Lattice gas on the breathing pyrochlore lattice, with V₁, V₂ and V₄′

The infinite breathing pyrochlore lattice has sites (0,0,0), (2,2,0), (2,0,2), (0,2,2), repeated with periods (5,5,0), (5,0,5) and (0,5,5), with metric R² = x² + y² + z². Each site has an occupation n = 0 or 1, and H = Σ V nᵢnⱼ, counting each pair once, with couplings labelled by symmetry class.

class | R² | example | pairs per site
1 | 8 | (0,0,0) to (2,2,0) | 3/2
2 | 18 | (−3,−3,0) to (0,0,0) | 3/2
4′ | 50 | (0,0,0) to (5,5,0) | 3

Bound the least energy per site E₀ at each density θ from 0 to 1/2, for (V₁, V₂, V₄′) = (6, 1, −2), (5, −3, 1) and (−5, 1, 1).

With spatial averages θ = ⟨n⟩ and P = ⟨nᵢnⱼ⟩, the energy per site is E = (3/2)V₁P₁ + (3/2)V₂P₂ + 3V₄′P₄′. An inequality that holds in every state of a small cluster can be averaged over all the cluster's symmetry images. That makes it a linear constraint on these moments in any configuration, periodic or not. Below, a, b, c, … are the values on a cluster's sites, in order, and brackets give the classes of their pairs. Coexisting domains of two structures attain the chord between their points (θ, E). Kanamori's method proves a chord to be E₀ by writing E minus the chord as a sum of nonnegative terms.

For (6, 1, −2), E = 9P₁ + (3/2)P₂ − 6P₄′. A search of periodic cells suggests these structures, with moments (θ, P₁, P₂, P₄′):
I: the empty lattice; (0, 0, 0, 0); E = 0
II: particles only where x + y ≡ 0 mod 5 (4-site cell, space group R3m); (1/4, 0, 0, 1/4); E = −3/2
III: particles only where z ≡ 0 mod 5 (4-site cell, space group Imm2); (1/2, 1/6, 1/6, 1/2); E = −5/4

On the pair a (0,0,0), b (5,5,0) [in class 4′], L₁ = ⟨b(1−a)⟩ = θ − P₄′ ≥ 0.
Chord I–II is exact, as E + 6θ = 6L₁ + 9P₁ + (3/2)P₂ ≥ 0.
On the straight row a (−3,−3,0), b (0,0,0), c (2,2,0) [bc in class 1; ab in 2; ac in 4′], the integer N = a+b−c has ⟨N⟩ = θ and ⟨N²⟩ = 3θ − 2P₁ + 2P₂ − 2P₄′, so N(N−1) ≥ 0 gives L₂ = θ − P₁ + P₂ − P₄′ ≥ 0.
On the regular tetrahedron a (0,0,0), b (2,2,0), c (2,0,2), d (0,2,2) [all pairs in class 1], N = a+b+c+d has ⟨N⟩ = 4θ and ⟨N²⟩ = 4θ + 12P₁, so (N−1)(N−2) ≥ 0 gives L₃ = 1 − 4θ + 6P₁ ≥ 0.
Chord II–III is exact, as E − (θ − 7/4) = (9/2)L₁ + (3/2)L₂ + (7/4)L₃ ≥ 0.

So at chemical potential μ the ground state has θ = 1/4 for −6 < μ < 1. A linear program at fixed θ also bounds E₀, starting from the range that the one-site moment leaves each term alone (Fréchet's inequalities). The table gives its bound at the θ of II and III as larger clusters are admitted, and the worst gap there, relative to the 19/8 by which III beats a random arrangement with the same θ, which has E = 9/8.

θ | 1/4 | 1/2 | gap
each term alone (Fréchet) | −3/2 | −3 | 74%
plus L on ≤ 3 sites | −3/2 | −3 | 74%
plus L on ≤ 4 sites | −3/2 | −5/4 | 0

For (5, −3, 1), E = (15/2)P₁ − (9/2)P₂ + 3P₄′. The candidates are:
I: θ = 0, E = 0
IV: particles only at (0,−3,−3), (−3,0,−3), (−3,−3,0), (0,0,0), with periods (10,0,0), (0,10,0), (0,0,10) (16-site cell, space group P-43m); (1/4, 0, 1/4, 0); E = −9/8
V: particles only where y ≡ 0, 7 mod 10 (8-site cell, space group P-4m2); (1/2, 1/6, 1/2, 1/6); E = −1/2

On (−3,−3,0), (0,0,0) [in class 2], L₄ = ⟨a(1−b)⟩ = θ − P₂ ≥ 0.
Chord I–IV is exact, as E + (9/2)θ = (9/2)L₄ + (15/2)P₁ + 3P₄′ ≥ 0.
On the sites of L₂, (a−b+c)(a−b+c−1) ≥ 0 gives L₅ = θ − P₁ − P₂ + P₄′ ≥ 0.
Chord IV–V is exact, as E − ((5/2)θ − 7/4) = (7/4)L₃ + (3/2)L₄ + 3L₅ ≥ 0.
So θ = 1/4 for −9/2 < μ < 5/2. At θ = 1/2 the linear program's bound, with Fréchet's inequalities always kept, drops from −1/2 to −9/4 without L₃ and −1 without L₅. No other single L matters there.

For (−5, 1, 1), E = −(15/2)P₁ + (3/2)P₂ + 3P₄′. The candidates are:
I: θ = 0, E = 0
VI: particles only at (0,0,0), (2,2,0), (2,0,2), (0,2,2), with periods (10,0,0), (0,10,0), (0,0,10) (16-site cell, space group P-43m); (1/4, 1/4, 0, 0); E = −15/8
VII: particles only where y ≡ 0 mod 2 (8-site cell, space group P-4m2); (1/2, 1/2, 1/6, 1/6); E = −3

Chord I–VI is exact, as E + (15/2)θ = (9/2)L₂ + 3L₅ + (9/2)P₄′ ≥ 0.
On the regular tetrahedron a (0,−3,−3), b (−3,0,−3), c (−3,−3,0), d (0,0,0) [all pairs in class 2], N = a+b+c+d has ⟨N⟩ = 4θ and ⟨N²⟩ = 4θ + 12P₂, so (N−1)(N−2) ≥ 0 gives L₆ = 1 − 4θ + 6P₂ ≥ 0.
Chord VI–VII is exact, as E − (−(9/2)θ − 3/4) = (9/4)L₂ + (21/4)L₅ + (3/4)L₆ ≥ 0.
So θ = 1/4 for −15/2 < μ < −9/2. At θ = 1/2 the linear program's bound drops from −3 to −7/2 without L₅ and −15/4 without L₆. No other single L matters there.

The searches whose results were kept took under 0.01 s, with candidate clusters and inequalities already listed.